Raising a lower bound with dressed operators: one Si–H σ bond and one Si–Si σ bond of disilane

Disilane (H₆Si₂, SMILES [SiH3][SiH3], with its heavy atoms numbered from the left). Bond lengths in Å: Si1–Si2 2.31; Si1–H5 1.47. We keep 4 electrons in 4 localized RHF/6-31G* orbitals, and freeze the other 30. Filled in the mean field: 1 = σ(Si1–H5), 2 = σ(Si1–Si2). Empty: 3 = σ*(Si1–Si2), 4 = σ*(Si1–H5).

Let a_p and b_p remove an up and a down electron from orbital p, and E_pq = a_p†a_q + b_p†b_q. Then H = Σ h_pq E_pq + ½ Σ (pq|rs) (E_pq E_rs − δ_qr E_ps) is defined by these rounded integrals, with h_pq = h_qp and (pq|rs) = (qp|rs) = (rs|pq). Any others are set to zero. That can drop small repulsion integrals, apart from their mean field, which we add to h. With that and the rounding, this H is only a model of the active space. Energies are in millihartree.
h11 = −1661, h22 = −1575, h33 = −949, h44 = −1000, h12 = −87, h13 = −36, h14 = 13, h23 = −101, h24 = −57, h34 = −61
(11|11) = 585, (11|22) = 267, (11|33) = 262, (11|44) = 494, (22|22) = 508, (22|33) = 387, (22|44) = 290, (33|33) = 342, (33|44) = 276, (44|44) = 468
(12|12) = 7, (13|13) = 13, (14|14) = 116, (23|23) = 74, (24|24) = 16, (34|34) = 16
(11|12) = 14, (11|13) = −7, (11|14) = −87, (11|23) = 54, (11|24) = 32, (11|34) = 21, (22|12) = 5, (22|13) = 25, (22|14) = 41, (22|34) = 11, (33|12) = 4, (33|13) = 14, (33|14) = 34, (33|34) = 5, (44|12) = 8, (44|13) = −6, (44|14) = −68, (44|23) = 56, (44|24) = 18, (44|34) = 11
(12|13) = 6, (12|14) = 7, (12|23) = 8, (12|24) = 9, (12|34) = 8, (13|14) = 11, (13|23) = −2, (13|24) = 6, (13|34) = 10, (14|23) = 12, (14|24) = −4, (14|34) = −7, (23|24) = 5, (24|34) = 14

E₀ is the lowest energy of this finite-basis H for N↑ = 2 up and N↓ = 2 down electrons. Write u_p = a_p†a_p and d_p = b_p†b_p for the occupations. ⟨H⟩ is linear in the moments, the expectation values of normal-ordered products, which make up the reduced density matrices (RDMs). As H is real, we can take the state to be real, so that a product and its adjoint have the same moment. We also average every state over exchanging up and down, so that ⟨d1⟩ = ⟨u1⟩ and so on. Minimizing ⟨H⟩ over all values of the moments that meet a chosen set of necessary conditions is a semidefinite program, and gives a lower bound (the variational 2-RDM method, or bootstrap).

The N-representability conditions that we impose are:
- Sum rules: ⟨(N↑ − 2)X⟩ = ⟨(N↓ − 2)X⟩ = 0, where X is 1, a_p†a_q or b_p†b_q.
- Box bounds: a product of occupations has a moment between 0 and 1, and any other moment is within ±0.5.
- ⟨A†A⟩ ≥ 0 for each single operator A that is a product of one or two creators or annihilators.
- The square O†O has ⟨O†O⟩ ≥ 0 for every real combination O of the operators in a chosen basis, so that their moment matrix ⟨A†B⟩ is positive semidefinite. It has a block for each way of changing N↑ and N↓, up to exchanging them: a†a (with b†b and 1), a†b, aa, ba, a†a†, a†b†, a and a†. Complete blocks give the P (pair), Q (hole pair) and G (particle–hole) conditions.

This H is small enough to diagonalize, so we do that first. To make a trial state, we take the main kets of the exact lowest state, and optimize and round their amplitudes. This trial state, which we don't normalize, gives an upper bound. In its kets, pq creates the singlet pair a_p†b_q† + a_q†b_p†, and pp creates a_p†b_p†.
ψ = 100|11 22⟩ − 9|22 44⟩ − 7|11 33⟩ − |11 44⟩ + |12 34⟩ − |12 44⟩ − |22 33⟩ − |22 34⟩ + |33 44⟩
Its energy is U ≈ −4341.463, and its correlation energy, counted from its first ket, is 16.5. The orbitals hold 1.98, 1.99, 0.01 and 0.02 electrons. By the gap we mean U minus the lower bound, and by a gain or loss a rise or fall of the lower bound. We also solve with complete blocks beforehand, and use that bound and E₀ to judge our progress and decide when to stop.

We start with the operators that act only within orbitals {1, 4}:
Block a†a: 1, u1, a1†a4, a4†a1, u4, d1, b1†b4, b4†b1, d4
Block a†b: a1†b1, a1†b4, a4†b1, a4†b4
Block aa: a4a1
Block ba: b1a1, b4a1, b1a4, b4a4
Block a†a†: a1†a4†
Block a†b†: a1†b1†, a1†b4†, a4†b1†, a4†b4†
Block a: a1, a4
Block a†: a1†, a4†
The bound is then −5849.

The solver's cost grows with the size of the moment matrix, so here we add dressed operators: fixed combinations of up to 4 terms, each of which takes only one row. To find candidates, we take the matrix that each block would have if it were complete, as 1 − θ times its value at the minimizer plus θ times its value in ψ. We search it for small submatrices with a negative eigenvalue, and round the lowest eigenvectors of the most promising. There are three ways to use each: imposing only its own square, adding it to the basis as one operator, so that it can mix with the others in its block, and adding each of its terms separately. Each way includes the one before. At each step we try each candidate as one operator, and keep the one that gains most. Afterwards we compare the three ways for the winner and a random sample of the others. Choices are made before rounding, and ties or very near ties are broken arbitrarily. Gains, losses and computed bounds follow from the rounded gaps, so a very small gain or loss shows as zero. Moments, matrix entries, weights and other diagnostics are each rounded from unrounded values, so they can disagree in the last digits, or show as zero when small. Numbers are computed in floating point unless they are called proved. Proved bounds are rounded outwards, and the windows between them come from the printed numbers, as do percentages. By the minimizer we mean the optimal moments, taken near their analytic centre if they aren't unique.

The dual solution is a certificate: it writes ⟨H⟩ as the bound plus nonnegative terms, such as weighted squares. A term's slack is its value in ψ, so the slacks add up to the gap and show where the bound, or ψ, falls short. In a tight certificate, an operator's square can therefore have a large weight only if the operator nearly annihilates ψ. A certificate's split into squares isn't unique, so squares that we quote in different places can come from different splits.

Step 1. The gap is 1508. We try 21 candidates, and show 5.
Terms with most slack, taking at most one from each block: 204(0.5 − ⟨a1†a2⟩) has 102; 148(0.5 + ⟨a2†b3†b2a3⟩) has 74.
The off-diagonal moments that lower the minimizer's energy most, relative to ψ, are ⟨a1†a2⟩ = 0.5 (0.00 in ψ; coefficient −348 in ⟨H⟩, counting every term with this moment), ⟨a3†a4⟩ = 0.5 (0.00 in ψ; coefficient −244 in ⟨H⟩), ⟨d4a2†a3⟩ = −0.5 (0.00 in ψ; coefficient 224 in ⟨H⟩) and ⟨d1a2†a3⟩ = −0.5 (0.00 in ψ; coefficient 216 in ⟨H⟩).
The minimizer has ⟨u3a2†a4⟩ = 0.5 (0.00 in ψ; coefficient 0 in ⟨H⟩) and ⟨u4a2†a3⟩ = 0.5 (0.00 in ψ; coefficient 168 in ⟨H⟩). For A = a2†a4, B = u3, C = a3†a4 and D = b2†b4,
⟨A†A⟩ = ⟨u4⟩ − ⟨u2u4⟩ = 0
⟨A†B⟩ = ⟨u3a2†a4⟩ = 0.5, ⟨B†B⟩ = ⟨u3⟩ = 0
⟨A†C⟩ = −⟨u4a2†a3⟩ = −0.5, ⟨B†C⟩ = ⟨a3†a4⟩ = 0.5, ⟨C†C⟩ = ⟨u4⟩ − ⟨u3u4⟩ = 0.01
⟨A†D⟩ = ⟨a2†b4†b2a4⟩ = −0.5, ⟨B†D⟩ = ⟨d3a2†a4⟩ = 0.5, ⟨C†D⟩ = ⟨a2†b4†b3a4⟩ = −0.5, ⟨D†D⟩ = ⟨u4⟩ − ⟨u2u4⟩ = 0
So O = A − B + C + D has ⟨O†O⟩ = −6.0, against 0.01 in ψ.
θ | O | ⟨O†O⟩ | in ψ | gain from its square | as one operator | as separate terms
0 | a2†a4 − u3 + a3†a4 + b2†b4 | −6.0 | 0.01 | 112 | 258 | 395
0.7 | a1†a3 − a2†a4 − b2†b3 | −3.0 | 0.01 | 12 | 381 | 647
0 | a1†b1 − a1†b2 + 0.8 a1†b3 − 0.8 a2†b2 | −5.8 | 0.01 | 64 | 84 | 370
0 | a1†b1† + 0.9 a1†b2† + 0.9 a2†b1† + 0.7 a2†b3† | −6.4 | 0.01 | 58 | 121 | 261
0 | a1†b1† + 0.8 a1†b2† + 0.8 a2†b1† | −3.8 | 0.01 | 31 | 64 | 117
We keep a1†a3 − a2†a4 − b2†b3. Since b2†b3 puts an electron into the nearly full σ(Si1–Si2), it nearly annihilates ψ, and its square averages to only 0.0050 there.

Step 2. The gap is 1127. We try 25 candidates, and show 4.
Off the diagonal, the energy is lowered most by ⟨a1†a2⟩ = 0.5 (0.00 in ψ; coefficient −348 in ⟨H⟩), ⟨a3†a4⟩ = 0.5 (0.00 in ψ; coefficient −244 in ⟨H⟩), ⟨d4a2†a3⟩ = −0.5 (0.00 in ψ; coefficient 224 in ⟨H⟩) and ⟨d1a2†a3⟩ = −0.5 (0.00 in ψ; coefficient 216 in ⟨H⟩).
The minimizer has ⟨a1†b3†b1a3⟩ = −0.5 (0.00 in ψ; coefficient 26 in ⟨H⟩), ⟨a1†b3†b1a4⟩ = −0.5 (0.00 in ψ; coefficient 44 in ⟨H⟩), ⟨d1a3†a4⟩ = −0.5 (0.00 in ψ; coefficient 84 in ⟨H⟩), ⟨u1d3⟩ = 0 and ⟨u1d4⟩ = 0.00. For O = b3a1 + b4a1 + b1a3,
⟨O†O⟩ = 2⟨u1d3⟩ + ⟨u1d4⟩ + 2⟨d1a3†a4⟩ + 2⟨a1†b3†b1a3⟩ + 2⟨a1†b3†b1a4⟩ = 0.00 + 0.00 − 1.00 − 1.00 − 1.00 = −3.00, against 0.01 in ψ.
θ | O | ⟨O†O⟩ | in ψ | gain from its square | as one operator | as separate terms
0 | a2†a1 + a2†a3 − a2†a4 | −3.0 | 0.01 | 48 | 275 | 566
0 | b3a1 + b4a1 + b1a3 | −3.0 | 0.01 | 40 | 68 | 71
0.7 | a1†a2† − a1†a4† + a2†a3† − 0.3 a3†a4† | −3.7 | 0.09 | 88 | 116 | 149
0 | a1†b1† + 0.8 a1†b2† + 0.8 a2†b1† | −3.8 | 0.01 | 30 | 64 | 71
We keep a2†a1 + a2†a3 − a2†a4. Since a2†a4 puts an electron into the nearly full σ(Si1–Si2), it nearly annihilates ψ, and its square averages to only 0.0004 there.

Step 3. The gap is 852. We try 19 candidates, and show 5.
The minimizer has ⟨d1a1†a2⟩ = −0.5 (0.00 in ψ; coefficient 56 in ⟨H⟩), ⟨a1†a2⟩ = 0.5 (0.00 in ψ; coefficient −348 in ⟨H⟩), ⟨u1⟩ = 0.98, ⟨u2⟩ = 1, ⟨u1d1⟩ = 0.98 and ⟨u1d2⟩ = 0.98. For O = a1†b1† + a2†b1†,
⟨O†O⟩ = [1 − 2⟨u1⟩ + ⟨u1d1⟩] + [1 − ⟨u1⟩ − ⟨u2⟩ + ⟨u1d2⟩] + 2[⟨d1a1†a2⟩ − ⟨a1†a2⟩] = 0.02 + 0.00 − 2.00 = −1.98, against 0.01 in ψ.
θ | O | ⟨O†O⟩ | in ψ | gain from its square | as one operator | as separate terms
0 | a2†a1 + a2†a4 + b2†b4 | −3.0 | 0.01 | 50 | 233 | 341
0 | b3a3 − b4a3 − b3a4 + b4a4 | −6.0 | 0.01 | 57 | 88 | 144
0 | a1†b1† + 0.8 a1†b2† + 0.8 a2†b1† | −3.8 | 0.01 | 49 | 68 | 69
0 | a1†b1† + a2†b1† | −2.0 | 0.01 | 56 | 62 | 62
0 | a3 − a4 | −1.0 | 0.01 | 26 | 26 | 26
We keep a2†a1 + a2†a4 + b2†b4.

Step 4. The gap is 619. We try 23 candidates, and show 5.
Off the diagonal, the energy is lowered most by ⟨a3†a4⟩ = 0.5 (0.00 in ψ; coefficient −244 in ⟨H⟩), ⟨d2a1†a4⟩ = −0.49 (0.00 in ψ; coefficient 164 in ⟨H⟩) and ⟨a2†b3†b2a3⟩ = −0.5 (0.00 in ψ; coefficient 148 in ⟨H⟩).
The minimizer has ⟨d1a3†a4⟩ = −0.5 (0.00 in ψ; coefficient 84 in ⟨H⟩), ⟨a3†a4⟩ = 0.5 (0.00 in ψ; coefficient −244 in ⟨H⟩), ⟨u3⟩ = 0.00, ⟨u4⟩ = 0.02, ⟨u1d3⟩ = 0.00 and ⟨u1d4⟩ = 0.00. For O = a1†b3 − a1†b4,
⟨O†O⟩ = [⟨u3⟩ − ⟨u1d3⟩] + [⟨u4⟩ − ⟨u1d4⟩] − 2[⟨a3†a4⟩ − ⟨d1a3†a4⟩] = 0.00 + 0.02 − 2.00 = −1.98, against 0.01 in ψ.
θ | O | ⟨O†O⟩ | in ψ | gain from its square | as one operator | as separate terms
0.7 | d3 − b3†b4 − 0.8 a1†a2 − 0.8 a1†a3 | −4.2 | 0.02 | 52 | 99 | 349
0 | a1†b3 − a1†b4 | −2.0 | 0.01 | 34 | 75 | 75
0 | b3a3 − b4a3 − b3a4 + b4a4 | −6.0 | 0.01 | 37 | 67 | 136
0 | b3a2 + b2a3 | −1.0 | <0.01 | 47 | 107 | 112
0 | a2† + 0.9 a1† | −0.13 | 0.011 | 5 | 7 | 7
We keep b3a2 + b2a3.

Step 5. The gap is 512. We try 20 candidates, and show 5.
The minimizer has ⟨u3a1†a4⟩ = −0.49 (0.00 in ψ; coefficient 96 in ⟨H⟩), ⟨u1u3⟩ = 0 and ⟨u3u4⟩ = 0. For O = a3a1 − a4a3,
⟨O†O⟩ = ⟨u1u3⟩ + ⟨u3u4⟩ + 2⟨u3a1†a4⟩ = 0.00 + 0.00 − 0.98 = −0.98, against 0.01 in ψ.
θ | O | ⟨O†O⟩ | in ψ | gain from its square | as one operator | as separate terms
0 | a3a1 − a4a3 | −1.0 | 0.01 | 5 | 9 | 10
0 | b3a3 − b4a3 − b3a4 | −3.0 | 0.01 | 35 | 72 | 144
0 | b3a1 − b3a3 + b4a3 | −3.0 | 0.01 | 61 | 131 | 191
0 | a2†a4† + 0.9 a1†a2† + 0.9 a2†a3† − 0.7 a1†a4† | −2.2 | 0.01 | 6 | 6 | 17
0 | a1†b3† + 0.9 a1†b4† + 0.8 a2†b2† + 0.6 a2†b1† | −4.4 | 0.01 | 73 | 82 | 136
We keep b3a1 − b3a3 + b4a3.

Step 6. The gap is 381. We try 29 candidates, and show 6.
Off the diagonal, the energy is lowered most by ⟨a1†a2⟩ = 0.27 (0.00 in ψ; coefficient −348 in ⟨H⟩), ⟨d2a1†a4⟩ = −0.50 (0.00 in ψ; coefficient 164 in ⟨H⟩), ⟨a2†b2†b3a3⟩ = −0.5 (−0.07 in ψ; coefficient 148 in ⟨H⟩) and ⟨d4a2†a3⟩ = −0.25 (0.00 in ψ; coefficient 224 in ⟨H⟩).
The minimizer has ⟨d2a1†a2⟩ = −0.35 (0.00 in ψ; coefficient 20 in ⟨H⟩), ⟨a1†a2⟩ = 0.27 (0.00 in ψ; coefficient −348 in ⟨H⟩), ⟨a1†b2†b1a2⟩ = −0.5 (0.00 in ψ; coefficient 14 in ⟨H⟩), ⟨u1⟩ = 0.95, ⟨u2⟩ = 0.99, ⟨u1d2⟩ = 0.95 and ⟨u2d2⟩ = 0.98. For O = a2†b2† + 0.9 a1†b2† + 0.9 a2†b1†,
⟨O†O⟩ = [1 − 2⟨u2⟩ + ⟨u2d2⟩] + 1.62[1 − ⟨u1⟩ − ⟨u2⟩ + ⟨u1d2⟩] + 3.6[⟨d2a1†a2⟩ − ⟨a1†a2⟩] + 1.62⟨a1†b2†b1a2⟩ = 0.00 + 0.02 − 2.23 − 0.81 = −3.02, against 0.01 in ψ.
θ | O | ⟨O†O⟩ | in ψ | gain from its square | as one operator | as separate terms
0 | b2†b1 + 0.7 a2†a1 − 0.7 u3 | −1.4 | 0.01 | 4 | 37 | 55
0.7 | b2†b4 + 0.9 a3†a4 + 0.8 b1†b3 − 0.6 a2†a1 | −3.1 | 0.01 | 22 | 51 | 144
0 | a2†b1 − a2†b2 | −1.2 | 0.01 | 2 | 19 | 26
0.7 | a2†b3 − 0.9 a1†b2 + 0.8 a2†b4 − 0.7 a4†b4 | −3.4 | 0.01 | 52 | 87 | 123
0 | b4a2 + b3a4 | −1.0 | 0.01 | 27 | 49 | 86
0 | a2†b2† + 0.9 a1†b2† + 0.9 a2†b1† | −3.0 | 0.01 | 3 | 19 | 54
We keep a2†b3 − 0.9 a1†b2 + 0.8 a2†b4 − 0.7 a4†b4.

Step 7. The gap is 293.6. We try 20 candidates, and show 4.
Slack in each block or other part of the certificate, leaving out any that rounds to zero: box bounds 265, single operators 4, a†a 19, a†b 5, ba 1.
Terms with most slack: 148(0.5 + ⟨a2†b2†b3a3⟩) has 64; 55(0.5 + ⟨a1†b1†b4a3⟩) has 27.
The minimizer has ⟨a3†b4†b3a4⟩ = −0.5 (0.00 in ψ; coefficient 32 in ⟨H⟩), ⟨a1†b3†b4a3⟩ = 0.5 (0.00 in ψ; coefficient 40 in ⟨H⟩), ⟨d3a1†a4⟩ = 0.5 (0.00 in ψ; coefficient 136 in ⟨H⟩), ⟨u1d3⟩ = 0.00 and ⟨u3d4⟩ = 0. For O = b3a1 − b4a3 − b3a4,
⟨O†O⟩ = ⟨u1d3⟩ + 2⟨u3d4⟩ − 2⟨a1†b3†b4a3⟩ − 2⟨d3a1†a4⟩ + 2⟨a3†b4†b3a4⟩ = 0.00 + 0.00 − 1.00 − 1.00 − 1.00 = −3.00, against 0.01 in ψ.
θ | O | ⟨O†O⟩ | in ψ | gain from its square | as one operator | as separate terms
0 | a4†a3 + b4†b3 | −1.0 | 0.01 | 15.7 | 40.4 | 46.6
0 | a1†b3 − a1†b4 | −2.0 | 0.01 | 20.6 | 47.6 | 47.6
0 | b3a1 + b1a3 − b4a3 − b3a4 | −6.0 | 0.01 | 29.7 | 47.7 | 110.9
0 | b3a1 − b4a3 − b3a4 | −3.0 | 0.01 | 29.7 | 51.4 | 97.9
We keep b3a1 − b4a3 − b3a4.

Step 8. The gap is 242.2. We try 29 candidates, and show 5.
Off the diagonal, the energy is lowered most by ⟨d2a1†a4⟩ = −0.42 (0.00 in ψ; coefficient 164 in ⟨H⟩), ⟨a2†b2†b3a3⟩ = −0.5 (−0.07 in ψ; coefficient 148 in ⟨H⟩) and ⟨a3†a4⟩ = 0.25 (0.00 in ψ; coefficient −244 in ⟨H⟩).
The minimizer has ⟨u2a1†a4⟩ = 0.5 (0.00 in ψ; coefficient 128 in ⟨H⟩), ⟨a1†b2†b4a2⟩ = 0.5 (0.00 in ψ; coefficient 36 in ⟨H⟩), ⟨a2†b4†b2a4⟩ = 0.5 (0.00 in ψ; coefficient 32 in ⟨H⟩), ⟨u1⟩ = 0.96, ⟨u4⟩ = 0.04, ⟨u1u2⟩ = 0.96, ⟨u2u4⟩ = 0.04 and ⟨a1†a4⟩ = 0.03. For O = a2†a4 − b2†b1 − b2†b4,
⟨O†O⟩ = 2[⟨u4⟩ − ⟨u2u4⟩] + [⟨u1⟩ − ⟨u1u2⟩] − 2⟨a1†b2†b4a2⟩ − 2⟨a2†b4†b2a4⟩ + 2[⟨a1†a4⟩ − ⟨u2a1†a4⟩] = 0.00 + 0.00 − 1.00 − 1.00 − 0.94 = −2.94, against 0.01 in ψ.
θ | O | ⟨O†O⟩ | in ψ | gain from its square | as one operator | as separate terms
0 | a2†a4 − b2†b1 − b2†b4 | −2.9 | 0.01 | 9.3 | 22.2 | 61.6
0.7 | b1†b3 + 0.8 a1†a3 + 0.7 a1†a2 | −1.6 | <0.01 | 22.8 | 58.8 | 91.2
0.7 | a3†b2† − 0.9 a1†b2† + 0.9 a4†b1† | −2.6 | <0.01 | 14.3 | 21.3 | 23.6
0.7 | a3 − 0.9 a4 + 0.1 a1 | −0.49 | 0.021 | 4.1 | 9.5 | 9.5
0.7 | a2† + 0.9 a1† | −0.24 | 0.011 | 8.5 | 12.5 | 12.5
We keep b1†b3 + 0.8 a1†a3 + 0.7 a1†a2.

Step 9. The gap is 183.4. We try 22 candidates, and show 5.
The minimizer has ⟨a1†a2⟩ = 0.10 (0.00 in ψ; coefficient −348 in ⟨H⟩), ⟨u1⟩ = 0.97 and ⟨u2⟩ = 1. For O = a2† + 0.9 a1†,
⟨O†O⟩ = [1 − ⟨u2⟩] + 0.81[1 − ⟨u1⟩] − 1.8⟨a1†a2⟩ = 0.000 + 0.024 − 0.180 = −0.156, against 0.011 in ψ.
θ | O | ⟨O†O⟩ | in ψ | gain from its square | as one operator | as separate terms
0 | b2†b4 − 0.9 a1†a3 + 0.9 b1†b3 | −2.2 | <0.01 | 8.5 | 30.6 | 41.3
0 | b3a1 + b4a3 | −1.0 | 0.01 | 7.4 | 28.4 | 34.8
0 | a1†b2† + a2†b2† + 0.9 a2†b1† + 0.6 a3†b4† | −4.1 | 0.34 | 7.5 | 21.8 | 74.3
0 | a2† + 0.9 a1† | −0.16 | 0.011 | 4.8 | 7.0 | 7.0
0.7 | a2† + 0.9 a1† − 0.1 a3† | −0.21 | 0.021 | 5.8 | 6.5 | 7.3
We keep b2†b4 − 0.9 a1†a3 + 0.9 b1†b3.

Step 10. The gap is 152.8. We try 21 candidates, and show 4.
Slack by part: box bounds 135, single operators 2, a†a 10, a†b 3, ba 3.
Terms with most slack: 148(0.5 + ⟨a2†b2†b3a3⟩) has 64; 32(0.5 + ⟨a2†b2†b4a4⟩) has 16.
Off the diagonal, the energy is lowered most by ⟨a2†b2†b3a3⟩ = −0.5 (−0.07 in ψ; coefficient 148 in ⟨H⟩), ⟨d2a1†a4⟩ = −0.28 (0.00 in ψ; coefficient 164 in ⟨H⟩) and ⟨d3a1†a3⟩ = −0.43 (0.00 in ψ; coefficient 56 in ⟨H⟩).
The minimizer has ⟨d2a1†a2⟩ = −0.5 (0.00 in ψ; coefficient 20 in ⟨H⟩), ⟨u1⟩ = 0.98, ⟨u2⟩ = 1, ⟨u1d2⟩ = 0.98, ⟨u2d2⟩ = 1 and ⟨a1†a2⟩ = 0.00. For O = a2†b1 − a2†b2,
⟨O†O⟩ = [⟨u1⟩ − ⟨u1d2⟩] + [⟨u2⟩ − ⟨u2d2⟩] − 2[⟨a1†a2⟩ − ⟨d2a1†a2⟩] = 0.00 + 0.00 − 1.00 = −1.00, against 0.01 in ψ.
θ | O | ⟨O†O⟩ | in ψ | gain from its square | as one operator | as separate terms
0 | a2†b1 − a2†b2 | −1.0 | 0.01 | 2.0 | 10.2 | 21.4
0.7 | a1†b1 − a2†b2 | −1.0 | <0.01 | 6.9 | 7.8 | 7.8
0 | b3a3 + 0.4 b2a2 | −0.24 | 0.11 | 43.5 | 80.4 | 110.8
0 | a1†a2† − 0.6 a2†a3† − 0.2 a3†a4† | −0.031 | 0.040 | 0.2 | 0.3 | 1.1
We keep b3a3 + 0.4 b2a2.

Step 11. The gap is 72.4. We try 23 candidates, and show 6.
Slack by part: box bounds 38, single operators 1, a†a 8, ba 25.
Terms with most slack: the square of b3a3 + 0.46 b2a2 + 0.17 b4a3 + 0.12 b3a1 + … with weight 151 has 24; 27(0.5 + ⟨a2†b2†b4a4⟩) has 13.
The minimizer has ⟨a3†a4⟩ = −0.0116 (0.001 in ψ; coefficient −244 in ⟨H⟩), ⟨a2†a3⟩ = −0.048 (0.00 in ψ; coefficient −404 in ⟨H⟩), ⟨u2⟩ = 1.00, ⟨u3⟩ = 0.004, ⟨u4⟩ = 0.014 and ⟨a2†a4⟩ = −0.035. For O = a3 + 0.7 a4 + 0.1 a2,
⟨O†O⟩ = ⟨u3⟩ + 0.49⟨u4⟩ + 0.01⟨u2⟩ + 1.4⟨a3†a4⟩ + 0.2⟨a2†a3⟩ + 0.14⟨a2†a4⟩ = 0.0040 + 0.0069 + 0.0100 − 0.0162 − 0.0096 − 0.0049 = −0.0098, against 0.021 in ψ.
θ | O | ⟨O†O⟩ | in ψ | gain from its square | as one operator | as separate terms
0 | a2†a1 + b2†b1 | −1.0 | 0.01 | 6.9 | 9.3 | 10.9
0 | a1†a2 + b1†b2 | −1.0 | 0.02 | 6.7 | 9.6 | 10.6
0 | b3a3 − 0.8 b3a4 − 0.7 b1a2 − 0.5 b2a1 | −1.8 | 0.72 | 5.8 | 18.2 | 49.9
0.7 | a2†a3† − 0.7 a2†a4† − 0.6 a1†a4† | −0.034 | 0.0029 | 0.4 | 0.4 | 0.8
0.7 | a1†b2† + a2†b1† − 0.3 a3†b3† | −1.5 | 0.09 | 10.1 | 10.9 | 11.8
0 | a3 + 0.7 a4 + 0.1 a2 | −0.010 | 0.021 | 0.0 | 0.0 | 0.1
We keep b3a3 − 0.8 b3a4 − 0.7 b1a2 − 0.5 b2a1.

Step 12. The gap is 54.2. We try 22 candidates, and show 6.
Terms with most slack: the square of b3a3 + 0.44 b2a2 − 0.15 b4a1 + 0.15 b4a3 + … with weight 155 has 22; 26(0.5 + ⟨a2†b2†b4a4⟩) has 13; 10(0.5 + ⟨a1†b2†b1a2⟩) has 5.
Off the diagonal, the energy is lowered most by ⟨a2†b2†b3a3⟩ = −0.20 (−0.07 in ψ; coefficient 148 in ⟨H⟩), ⟨d1a2†a3⟩ = −0.08 (0.00 in ψ; coefficient 216 in ⟨H⟩), ⟨a2†b2†b4a4⟩ = −0.5 (−0.01 in ψ; coefficient 32 in ⟨H⟩) and ⟨u1a2†a3⟩ = −0.06 (0.00 in ψ; coefficient 192 in ⟨H⟩).
The minimizer has ⟨a1†b2†b1a2⟩ = −0.5 (0.00 in ψ; coefficient 14 in ⟨H⟩), ⟨a1†b1†b2a2⟩ = −0.23 (0.00 in ψ; coefficient 14 in ⟨H⟩), ⟨u1⟩ = 0.99, ⟨u2⟩ = 1.00 and ⟨u1u2⟩ = 0.98. For O = a1†a2 + a2†a1 + b1†b2 + b2†b1,
⟨O†O⟩ = 2[⟨u2⟩ − ⟨u1u2⟩] + 2[⟨u1⟩ − ⟨u1u2⟩] + 4⟨a1†b2†b1a2⟩ + 4⟨a1†b1†b2a2⟩ = 0.04 + 0.02 − 2.00 − 0.92 = −2.86, against 0.04 in ψ.
θ | O | ⟨O†O⟩ | in ψ | gain from its square | as one operator | as separate terms
0 | a1†a2 + a2†a1 + b1†b2 + b2†b1 | −2.9 | 0.04 | 2.0 | 5.6 | 9.3
0 | a3†b4 + a4†b3 | −0.40 | 0.010 | 14.1 | 15.0 | 15.1
0.7 | a4a3 − 0.7 a4a1 + 0.2 a4a2 − 0.03 a2a1 | −0.015 | 0.0012 | 0.7 | 0.8 | 0.9
0.7 | b3a1 + b4a3 | −0.48 | 0.005 | 2.9 | 28.0 | 31.6
0.7 | b4a3 + 0.8 b3a3 + 0.8 b3a4 + 0.7 b3a1 | −1.3 | 0.01 | 2.3 | 28.7 | 31.6
0 | b3a3 − b4a4 | −0.40 | 0.010 | 14.2 | 28.0 | 28.0
We keep b4a3 + 0.8 b3a3 + 0.8 b3a4 + 0.7 b3a1.

Step 13. The gap is 25.53. We try 18 candidates, and show 5.
Slack by part: box bounds 6.4, single operators 1.4, a†a 4.9, a†b 0.3, ba 12.5.
Terms with most slack: the square of b3a3 + 0.45 b3a4 + 0.4 b1a4 + 0.38 b4a4 + … with weight 127 has 9; 11(0.5 + ⟨a1†b2†b1a2⟩) has 5; the square of a2†a1 + 0.76 a1†a4 + 0.67 a2†a3 − 0.72 + … with weight 145 has 3.4.
Off the diagonal, the energy is lowered most by ⟨d1a2†a3⟩ = −0.07 (0.00 in ψ; coefficient 216 in ⟨H⟩), ⟨a2†b2†b3a3⟩ = −0.15 (−0.07 in ψ; coefficient 148 in ⟨H⟩), ⟨a1†b1†b2a2⟩ = −0.5 (0.00 in ψ; coefficient 14 in ⟨H⟩) and ⟨a1†b2†b1a2⟩ = −0.5 (0.00 in ψ; coefficient 14 in ⟨H⟩).
The minimizer has ⟨a1†a4†a3a2⟩ = 0.016 (0.000 in ψ; coefficient 8 in ⟨H⟩), ⟨u3a1†a2⟩ = 0.008 (0.000 in ψ; coefficient 24 in ⟨H⟩), ⟨u1u3⟩ = 0, ⟨u1u4⟩ = 0.001, ⟨u2u3⟩ = 0.016 and ⟨u1a3†a4⟩ = −0.003. For O = a4a1 − 0.8 a3a2 + 0.7 a3a1,
⟨O†O⟩ = ⟨u1u4⟩ + 0.64⟨u2u3⟩ + 0.49⟨u1u3⟩ − 1.6⟨a1†a4†a3a2⟩ + 1.4⟨u1a3†a4⟩ − 1.12⟨u3a1†a2⟩ = 0.001 + 0.010 + 0.000 − 0.026 − 0.004 − 0.009 = −0.028, against 0.0030 in ψ.
θ | O | ⟨O†O⟩ | in ψ | gain from its square | as one operator | as separate terms
0 | a2†a1 + b2†b1 | −1.0 | 0.01 | 5.41 | 9.74 | 11.64
0 | a4a1 − 0.8 a3a2 + 0.7 a3a1 | −0.028 | 0.0030 | 0.33 | 0.33 | 0.45
0 | a2†a3† − 0.8 a1†a4† − 0.7 a2†a4† | −0.029 | 0.0030 | 0.33 | 0.34 | 0.45
0 | a2†a4† − 0.7 a1†a2† | −0.015 | 0.0050 | 0.46 | 0.59 | 0.79
0 | a1†b2† + a2†b1† + 0.2 a2†b2† | −1.0 | <0.01 | 5.58 | 7.27 | 9.76
We keep a2†a1 + b2†b1.

If a square averages to −v at the minimizer, forcing it up to zero should raise the bound by about kv²/2, where k is its stiffness. A new operator often gains more than that, since it allows other squares too. One extra solve gives the stiffness of every square: 1/k = gᵀ(∇²Φ)⁻¹g, where g is the gradient of that average with respect to the independent moments, and Φ = −μ Σ log det is the interior-point solver's barrier, summed over the blocks and scalar inequalities, at the central path's point with μ = gap/200. These estimates can be a poor guide, so we leave them out at steps where box bounds account for much of the gap, and out of a step's table if that has an estimate far above the gap.

Step 14. The gap is 15.79. We try 23 candidates, and show 6.
The minimizer has ⟨u3⟩ = 0.029 (0.005 in ψ) and ⟨a3†a4⟩ = 0.022 (0.001 in ψ; coefficient −244 in ⟨H⟩). For A = a2†a3†, B = a1†a3† and C = a1†a4†,
⟨A†A⟩ = 1 − ⟨u2⟩ − ⟨u3⟩ + ⟨u2u3⟩ = 0.000
⟨A†B⟩ = −⟨a1†a2⟩ + ⟨u3a1†a2⟩ = −0.007, ⟨B†B⟩ = 1 − ⟨u1⟩ − ⟨u3⟩ + ⟨u1u3⟩ = 0.013
⟨A†C⟩ = ⟨a1†a4†a3a2⟩ = −0.006, ⟨B†C⟩ = −⟨a3†a4⟩ + ⟨u1a3†a4⟩ = −0.017, ⟨C†C⟩ = 1 − ⟨u1⟩ − ⟨u4⟩ + ⟨u1u4⟩ = 0.016
So O = A + 0.9B + 0.8C has ⟨O†O⟩ = −0.026, against 0.0042 in ψ.
θ | O | ⟨O†O⟩ | in ψ | k | kv²/2 | gain from its square | as one operator | as separate terms
0 | a3†a4 − 0.9 b3†b4 + 0.7 b2†b1 + 0.5 a1†a2 | −0.27 | 0.021 | 61 | 2.2 | 4.55 | 6.79 | 8.96
0.7 | a4a1 − 0.7 a4a3 − 0.6 a4a2 + 0.5 a3a2 | −0.026 | 0.0017 | 1300 | 0.44 | 0.77 | 0.79 | 1.76
0 | a2†a3† + 0.9 a1†a3† + 0.8 a1†a4† | −0.026 | 0.0042 | 1000 | 0.34 | 0.57 | 0.68 | 0.74
0.7 | a2†a3† − 0.7 a1†a2† + 0.6 a1†a3† + 0.5 a1†a4† | −0.026 | 0.0017 | 1300 | 0.44 | 0.77 | 0.97 | 1.76
0.7 | a2†b2† − 0.9 a3†b2† − 0.8 a1†b3† + 0.8 a2†b1† | −0.25 | 0.011 | 30 | 0.94 | 1.28 | 2.34 | 4.56
0.7 | a3†b2† − 0.9 a2†b2† + 0.8 a1†b3† | −0.15 | 0.010 | 81 | 0.91 | 1.50 | 2.35 | 4.31
We keep a3†a4 − 0.9 b3†b4 + 0.7 b2†b1 + 0.5 a1†a2.

Step 15. The gap is 9.00. We try 25 candidates, and show 6.
θ | O | ⟨O†O⟩ | in ψ | k | kv²/2 | gain from its square | as one operator | as separate terms
0 | b2†b3 + 0.1 a3†a2 + 0.1 a4†a1 | −0.013 | 0.0089 | 6600 | 0.56 | 0.44 | 3.48 | 3.66
0 | b2†b3 + 0.14 a3†a2 | −0.0056 | 0.0049 | 41000 | 0.64 | 0.60 | 3.44 | 3.66
0.7 | a4a1 − 0.7 a3a2 + 0.2 a3a1 | −0.0052 | 0.00076 | 8800 | 0.12 | 0.16 | 0.18 | 0.21
0 | a1†a2† − 0.9 a2†a4† − 0.7 a1†a3† − 0.6 a1†a4† | −0.013 | 0.0056 | 3400 | 0.29 | 0.43 | 0.46 | 0.52
0 | a2†b2† − 0.4 a2†b3† − 0.4 a3†b2† + 0.1 a3†b3† | −0.031 | 0.0011 | 2800 | 1.3 | 1.51 | 1.60 | 1.89
0 | a2†b2† + 0.1 a3†b3† | −0.017 | 0.0010 | 14000 | 2.0 | 1.01 | 1.17 | 1.34
We keep b2†b3 + 0.1 a3†a2 + 0.1 a4†a1. To see why b2†b3 and a3†a2 go together, note that b2†b3|11 33⟩ = a3†a2|11 22⟩. These kets have amplitudes −7 and 100 in ψ, so they cancel in b2†b3 + 0.07 a3†a2. Its square averages to 0.00011 in ψ, against 0.0050 for b2†b3 alone.

With 15 dressed operators, the bound is −4346.98 and the gap is 5.52. We stop here to keep the program small. The operators' squares alone would leave a gap of 1208, and their separate terms (24 new operators) would leave 3.83.
For comparison, a greedy search with up to 15 plain operators picks these, with the gap after each: a2†a3 → 1209; a2†a1 → 988; b2†b4 → 802; b1†b3 → 649; a4†a3 → 496; b2†b3 → 404; b3†b2 → 325; a2†b3 → 259.3; a2†a4 → 205.5; b3a3 → 159.5; b2a2 → 121.0; u2 → 84.0; b4†b3 → 40.0; a1†a3 → 23.08; b1†b2 → 13.24.

Completing every block, which gives all of P, Q and G, would leave a gap of 0.642. Adding the T1 and T2 conditions as well, ⟨O†O + OO†⟩ ≥ 0 for every cubic O, would leave 0.256.

The sum-of-squares certificate for the conditions that we chose, rounded to rational numbers and verified in exact arithmetic, proves E₀ ≥ −4346.99. These are some of its main squares:
weight | operator | slack
639 | b4a4 − 0.23 b1a4 + 0.16 b4a3 + 0.11 b1a1 + … | 0.3
414 | u4 + 0.66 u1 + 0.27 b2†b3 − 0.93 + … | 0.6
369 | d4 + 0.54 u1 + 0.45 d1 − 0.99 + … | 0.3
357 | b2†b3 − 0.31 d1 + 0.29 u1 − 0.22 b2†b1 + … | 0.6
310 | b3a3 − 0.37 b4a3 + 0.29 b1a4 − 0.2 b3a1 + … | 0.5
231 | a1†b1† − 0.35 a1†b4† − 0.35 a4†b1† + 0.1 a4†b4† | 0.1
Note that b4a4|22 44⟩ = b1a1|11 22⟩. These kets have amplitudes −9 and 100 in ψ, so they cancel in b4a4 + 0.09 b1a1. Its square averages to 0.00031 in ψ, against 0.0084 for b4a4 alone.

With the trial state, we have proved −4346.99 ≤ E₀ ≤ −4341.46, a window of 5.53, or 34% of ψ's correlation energy. Our earlier diagonalization gave E₀ ≈ −4341.72, so the lower bound is off by 5.27 and the upper by 0.26.